24 spin-polarized electrons on Haldane's sphere at 2l = 48 with V₁ repulsion

N = 24 spin-polarized electrons share the 49 orbitals of one Landau level on a sphere, a finite shell with l = 24. That is the value 2l = (9/4) N − 6 of Jain's ν = 4/9 state. With n_m the number of pairs of angular momentum 2l − m (m odd), and Haldane's pseudopotentials V_m as coefficients,
H = n₁.
Bound the ground-state energy E.

Bounds are rounded outwards (lower ones down, upper ones up), and the certificate's constant down. Gaps come from the printed numbers.

The 24 numbers n_m ≥ 0 sum to 276. Spread evenly over the pair states they give 22.30, the mean energy of all 6.3×10¹³ states. The occupations 0111100000001111111100000000011111111000000011110 of the L_z orbitals give E ≤ 13.95. An unrestricted determinant (1 s) gives E ≤ 12.82. Gaps to the best upper bound are given as shares of the 9.48 gained below that mean.

Minimizing ⟨H⟩ over mean n_m, under conditions that every state obeys, bounds E from below. The rank-k density multipole has the square G_k = 24 + 2 Σ R_k(m) n_m ≥ 0, where the 6j symbol in R_k(m) = 49(−1)^m{24 24 48−m; 24 24 k} makes it a polynomial in x = (48 − m)(49 − m)/1200 − 1: R₁ = x, R₂ = (1200 x² + x − 400)/799.
The G_k with k ≤ 16 leave the bound at the trivial 0.
Each row gives the bound, and the multipole that its minimum violates most, both from unrounded n_m.
conditions | E ≥ | gap | worst multipole | time
G_k, k ≤ 16 | 0.00 | 135% | G₁₇ = −74 | 70 ms
G_k, k ≤ 20 | 1.35 | 121% | G₃₀ = −12 | 0.3 s
G_k, k ≤ 28 | 1.42 | 120% | G₃₀ = −16 | 0.3 s
G_k, k ≤ 48 | 1.43 | 120% | all ≥ 0 | 3 s

A rounded certificate for the full linear program subtracts
0.2023 G₁ + 0.2699 G₂ + 0.2688 G₃ + 0.2123 G₄ + 0.1335 G₅ + 0.0609 G₆ + 0.0155 G₇ + 0.0009 G₁₂ + 0.0118 G₁₃ + 0.0349 G₁₄ + 0.0687 G₁₅ + 0.0933 G₁₆ + 0.1016 G₁₇ + 0.0885 G₁₈ + 0.0587 G₁₉ + 0.0269 G₂₀ + 0.0015 G₂₁ + 0.0008 G₂₄ + 0.005 G₃₀
from H, leaving the constant −39.73920 and pair energies ≥ 0.14907. So E ≥ 276·0.14907 − 39.73920 ≥ 1.40. The best trial state's excess of 11.42 over that sits, by unrounded values, in G₄ (14%), G₃ (12%), G₅ (12%), G₁₇ (8%), G₁₆ (8%) and G₁₈ (7%), with the other 39% in smaller terms. The unrounded certificate, which isn't printed, proves the stronger 1.43.

For cubic O, O†O + OO† has no three-body part, so it constrains the n_m too. Its positivity for O = a†a†a† (T1: 67 blocks up to 8×8, 0.3 s) gives 4.88 (gap 84%). Adding O = a†a†a (T2: 71 blocks up to 24×24, 0.7 s) gives 7.79 (gap 53%). In all, 7.79 ≤ E ≤ 12.82, with the lower bound from the run with T2, whose own certificate isn't printed.

The mean n_m for m ≤ 19 at each optimum, and the structure factor from all the unrounded n_m (uncertified):
m | x | spread evenly | linear program | + T1, T2 | best trial
1 | 0.88 | 22.30 | 1.43 | 7.80 | 12.81
3 | 0.73 | 21.36 | 51.89 | 35.75 | 27.84
5 | 0.58 | 20.42 | 12.31 | 20.06 | 21.74
7 | 0.44 | 19.48 | 1.39 | 12.80 | 15.29
9 | 0.30 | 18.54 | 28.95 | 16.83 | 17.28
11 | 0.17 | 17.60 | 14.98 | 22.76 | 20.50
13 | 0.05 | 16.66 | 31.97 | 19.53 | 19.91
15 | −0.07 | 15.72 | 5.03 | 16.73 | 16.58
17 | −0.17 | 14.79 | 28.64 | 12.93 | 13.33
19 | −0.28 | 13.85 | 0 | 12.17 | 12.11
G_k/24 for k = 1, …, 12, linear program: 0, 0, 0, 0, 0, 0, 0, 2.49, 3.06, 1.19, 2.36, 0.
+ T1, T2: 0.0006, 0.03, 0.07, 0.14, 0.23, 0.38, 0.68, 1.64, 1.85, 1.18, 0.84, 0.64.
Best trial: 0.04, 0.12, 0.21, 0.32, 0.42, 0.53, 0.61, 1.27, 1.34, 0.75, 0.68, 0.64.

Adding ⟨H⟩ ≤ 12.82 and extremizing each quantity proves that every ground state has 20.19 ≤ ⟨n₃⟩ ≤ 37.05, 3.31 ≤ ⟨G₉⟩ ≤ 70.16 and G₁ ≤ 28.2. As L(L + 1) = 600 G₁, its angular momentum is L ≤ 129, out of a possible 300.